A donor in a parabolic dot and a tilted magnetic field

The dot has frequency 0.5 along an axis at sin²θ = 0.64 to z, and 0.25 across it, and B = 0.5 lies along z. In effective atomic units and without spin, H = ½(p + A)² + 0.09125x² + 0.03125y² + 0.065z² + 0.09xz − 1/r, with A = (−0.25y, 0.25x, 0). Enclose E, the lowest level with even parity under inversion, in the 3D continuum.

Bounds, including intermediate ones, are rounded outwards (lower ones down, upper ones up), and each ε up to which W ≥ 0 is proved is rounded down. Gaps and percentages come from the printed numbers.

Expanded, H = H₀ − 1/r with H₀ = ½p² + 0.1225x² + 0.0625y² + 0.065z² + 0.09xz + 0.25L_z. Its normal modes have Ω⁶ − 0.625Ω⁴ + 0.067656Ω² − 1/1024 = 0, or Ω = 0.13056, 0.34147 and 0.70096. So its spectrum in the sector starts at E₀ ≈ 0.5865.

By the diamagnetic inequality, 0.42(p + A)² − 1/r ≥ −0.5/0.84. The rest of H is at least 0.2061, so E ≥ −0.3892. Giving 0.245p² to the attraction puts its level n = 1 at −0.5/0.49. Then H₀ − 0.245p² has Ω⁶ − 0.38Ω⁴ + 0.01877Ω² − 2.542e-6 = 0, or Ω = 0.01165, 0.2412 and 0.5672, so it's at least 0.4100. Together, E ≥ −0.6105. From above, the trial function e^(−λr) with nℓ, m = 1s, 0 has ⟨H⟩ = 0.5λ² − λ + 0.25/λ², and λ = 1.3 gives E ≤ −0.3070.

To prove E ≥ ε, show that H − ε has no negative eigenvalue. For a share t of the kinetic energy, write H − ε = [t(p² + λ²)/2 − 1/r] + W. The bracket is diagonal in the Sturmians, which are Coulomb functions with the common exponent λ and ⟨1/r⟩ = 1. Its entries are tλn − 1, with n = radial nodes + ℓ + 1, so only the first few are negative. If W ≥ 0, then W ≥ WP(PWP)⁻¹PW for any projector P (Aronszajn), and with P on a few Sturmians that leaves a finite matrix. For one function φ, with w = ⟨s, Wφ⟩ on each Sturmian s, the determinant changes sign, so that one negative eigenvalue is lifted, if ⟨φ, Wφ⟩ + Σw²/(tλn − 1) < 0. Sturmians left out of a table have w = 0.

Take t = 0.47, λ = 1.8 and ε = −0.344. Then H₀ − 0.235p² has Ω⁶ − 0.39Ω⁴ + 0.020101Ω² − 8.8692e-6 = 0, or Ω = 0.021097, 0.24612 and 0.57357, so it's at least 0.42039. That is at least ε + tλ²/2 = 0.4174, so W ≥ 0. For the single Sturmian φ with nℓ, m = 1s, 0, which L_z annihilates,
  Wφ = [0.954/r − 1.276 + 0.1225x² + 0.0625y² + 0.065z² + 0.09xz]φ.
The table has each operator's element between s and φ at λ = 1. By scaling, w is their sum with the weights −1.276/1.8 ≈ −0.70889, 0.1225/1.8³ ≈ 0.021005, 0.0625/1.8³ ≈ 0.010717, 0.065/1.8³ ≈ 0.011145 and 0.09/1.8³ ≈ 0.015432, plus 0.954 for s = φ.
s (nℓ, m) | overlap | x² | y² | z² | xz | w | tλn − 1 | w²/(tλn − 1)
1s, 0 | 1 | 1 | 1 | 1 | 0 | 0.2880 | −0.154 | −0.5386
2s, 0 | −√2/2 | −3√2/2 | −3√2/2 | −3√2/2 | 0 | 0.4103 | 0.692 | 0.2433
3s, 0 | 0 | √3 | √3 | √3 | 0 | 0.07425 | 1.538 | 0.003585
3d, 2 | 0 | 3/2 | −3/2 | 0 | 0 | 0.01543 | 1.538 | 1.5e-4
3d, 1 | 0 | 0 | 0 | 0 | −3/2 | −0.02315 | 1.538 | 3.5e-4
3d, 0 | 0 | −√6/2 | −√6/2 | √6 | 0 | −0.01155 | 1.538 | 8.7e-5
3d, −1 | 0 | 0 | 0 | 0 | 3/2 | 0.02315 | 1.538 | 3.5e-4
3d, −2 | 0 | 3/2 | −3/2 | 0 | 0 | 0.01543 | 1.538 | 1.5e-4
4s, 0 | 0 | −1/2 | −1/2 | −1/2 | 0 | −0.02143 | 2.384 | 1.9e-4
4d, 2 | 0 | −√6/4 | √6/4 | 0 | 0 | −0.006300 | 2.384 | 1.7e-5
4d, 1 | 0 | 0 | 0 | 0 | √6/4 | 0.009450 | 2.384 | 3.7e-5
4d, 0 | 0 | 1/2 | 1/2 | −1 | 0 | 0.004716 | 2.384 | 9.3e-6
4d, −1 | 0 | 0 | 0 | 0 | −√6/4 | −0.009450 | 2.384 | 3.7e-5
4d, −2 | 0 | −√6/4 | √6/4 | 0 | 0 | −0.006300 | 2.384 | 1.7e-5
The last column and ⟨φ, Wφ⟩ = 0.2880 add up to −0.0023 < 0. That lifts the bracket's only negative entry, so E ≥ −0.344.

A mixture φ = Σ c·s does better, at t = 0.39, λ = 2 and ε = −0.331. Then H₀ − 0.195p² has Ω⁶ − 0.43Ω⁴ + 0.02599Ω² − 5.337e-5 = 0, or Ω = 0.04613, 0.2648 and 0.5981, so it's at least 0.45451. That covers ε + tλ²/2 = 0.449. With ⟨X⟩ for ⟨s, Xφ⟩ at λ = 2,
  w = ⟨s, Wφ⟩ = 1.22·n·c − 1.669⟨1⟩ + 0.1225⟨x²⟩ + 0.0625⟨y²⟩ + 0.065⟨z²⟩ + 0.09⟨xz⟩, as L_z annihilates φ.
s (nℓ, m) | c | ⟨1⟩ | ⟨x²⟩ | ⟨y²⟩ | ⟨z²⟩ | ⟨xz⟩ | w | tλn − 1 | w²/(tλn − 1)
1s, 0 | 4 | 2.3536 | 0.76517 | 0.76517 | 0.76517 | 0 | 1.143 | −0.22 | −5.938
2s, 0 | −1 | −2.414 | −1.936 | −1.936 | −1.936 | 0 | 1.105 | 0.56 | 2.180
3s, 0 | 0 | 0.6124 | 2.091 | 2.091 | 2.091 | 0 | −0.4993 | 1.34 | 0.1860
3d, 2 | 0 | 0 | 1.413 | −1.413 | 0 | 0 | 0.08478 | 1.34 | 0.0054
3d, 1 | 0 | 0 | 0 | 0 | 0 | −1.413 | −0.1272 | 1.34 | 0.012
3d, 0 | 0 | 0 | −1.15364 | −1.15364 | 2.30728 | 0 | −0.06345 | 1.34 | 0.0030
3d, −1 | 0 | 0 | 0 | 0 | 0 | 1.413 | 0.1272 | 1.34 | 0.012
3d, −2 | 0 | 0 | 1.413 | −1.413 | 0 | 0 | 0.08478 | 1.34 | 0.0054
4s, 0 | 0 | 0 | −1.045 | −1.045 | −1.045 | 0 | −0.2613 | 2.12 | 0.032
4d, 2 | 0 | 0 | −0.9557 | 0.9557 | 0 | 0 | −0.05734 | 2.12 | 0.0016
4d, 1 | 0 | 0 | 0 | 0 | 0 | 0.9557 | 0.08601 | 2.12 | 0.0035
4d, 0 | 0 | 0 | 0.78033 | 0.78033 | −1.5607 | 0 | 0.04292 | 2.12 | 8.7e-4
4d, −1 | 0 | 0 | 0 | 0 | 0 | −0.9557 | −0.08601 | 2.12 | 0.0035
4d, −2 | 0 | 0 | −0.9557 | 0.9557 | 0 | 0 | −0.05734 | 2.12 | 0.0016
5s, 0 | 0 | 0 | 0.19764 | 0.19764 | 0.19764 | 0 | 0.04941 | 2.9 | 8.4e-4
5d, 2 | 0 | 0 | 0.2025 | −0.2025 | 0 | 0 | 0.01215 | 2.9 | 5.1e-5
5d, 1 | 0 | 0 | 0 | 0 | 0 | −0.2025 | −0.01823 | 2.9 | 1.1e-4
5d, 0 | 0 | 0 | −0.16536 | −0.16536 | 0.33072 | 0 | −0.009095 | 2.9 | 2.9e-5
5d, −1 | 0 | 0 | 0 | 0 | 0 | 0.2025 | 0.01823 | 2.9 | 1.1e-4
5d, −2 | 0 | 0 | 0.2025 | −0.2025 | 0 | 0 | 0.01215 | 2.9 | 5.1e-5
Here Σ cw = 3.467 and the last column sums to −3.490. Their total is negative, so E ≥ −0.331.

Now P takes all Sturmians with n ≤ N. The upper bound is Rayleigh–Ritz's in the same shells, with its own λ, and both are checked in interval arithmetic.
N | functions | λ | t | lower | upper | gap/binding | seconds, given λ
1 | 1 | 1.8 | 0.47 | −0.343 | −0.307 | 0.039 | 0.01
2 | 2 | 1.9 | 0.426 | −0.3291 | −0.3215 | 0.0083 | 0.02
3 | 8 | 2.5 | 0.2654 | −0.3288 | −0.3261 | 0.0030 | 0.03
5 | 29 | 2 | 0.3908 | −0.327623 | −0.327514 | 1.2e-4 | 0.04
7 | 72 | 2.5 | 0.2651 | −0.3275660 | −0.3275597 | 6.9e-6 | 0.1
10 | 190 | 2.5 | 0.2651 | −0.327562311 | −0.327562244 | 7.3e-8 | 0.5
With E₀ ≈ 0.5864970423, the binding energy obeys 0.914059286 ≤ E₀ − E ≤ 0.914059354, and relative gaps use its lower end. The earlier lower bounds fall short of the best upper one by 6.7% (diamagnetic inequality), 31% (shared kinetic energy), 1.8% (one-function projection) and 0.38% (mixture).

Perturbation theory from −1/2 adds 0.25 at first order, and −43/192 (ℓ = 0) and −61/1920 (ℓ = 2) at second order. Its total, −0.506, is below the best lower bound by 20% of the binding energy.

At N = 5 and λ = 2, a small t leaves more Sturmians with tλn < 1, and a large t makes W ≥ 0 fail sooner:
t | 1/(tλ) | W ≥ 0 is proved up to ε = | lower
0.04 | 12.5 | 0.4944 | none found
0.1 | 5.00 | 0.3558 | −0.3316
0.2 | 2.50 | 0.1233 | −0.32806
0.3908 | 1.28 | −0.3274 | −0.327623
0.44 | 1.14 | −0.4461 | −0.447

The best Ritz function's moments (uncertified), with the first trial's in brackets, are ⟨1/r⟩ ≈ 1.21 (1.30), ⟨x²⟩ ≈ 0.538 (0.592), ⟨y²⟩ ≈ 0.606 (0.592), ⟨z²⟩ ≈ 0.608 (0.592), ⟨xz⟩ ≈ −0.0526 (0) and ⟨L_z⟩ ≈ −0.00175 (0). The weights of ℓ = 0, 2 and 4 are 0.9970, 0.0029 and 2.3e-5.

Other levels, bounded the same way:
sector | level | lower | upper | level − E ≥ | ≤
odd ℓ | 1 | 0.22531 | 0.22533 | 0.55287 | 0.55290

Varying a factor on the confining frequencies:
factor | E₀ | binding at least | at most
0.3 | 0.3220 | 0.75633 | 0.75636
0.7 | 0.4621 | 0.84552 | 0.84553
1 | 0.5865 | 0.91405 | 0.91406
1.4 | 0.7654 | 1.00250 | 1.00252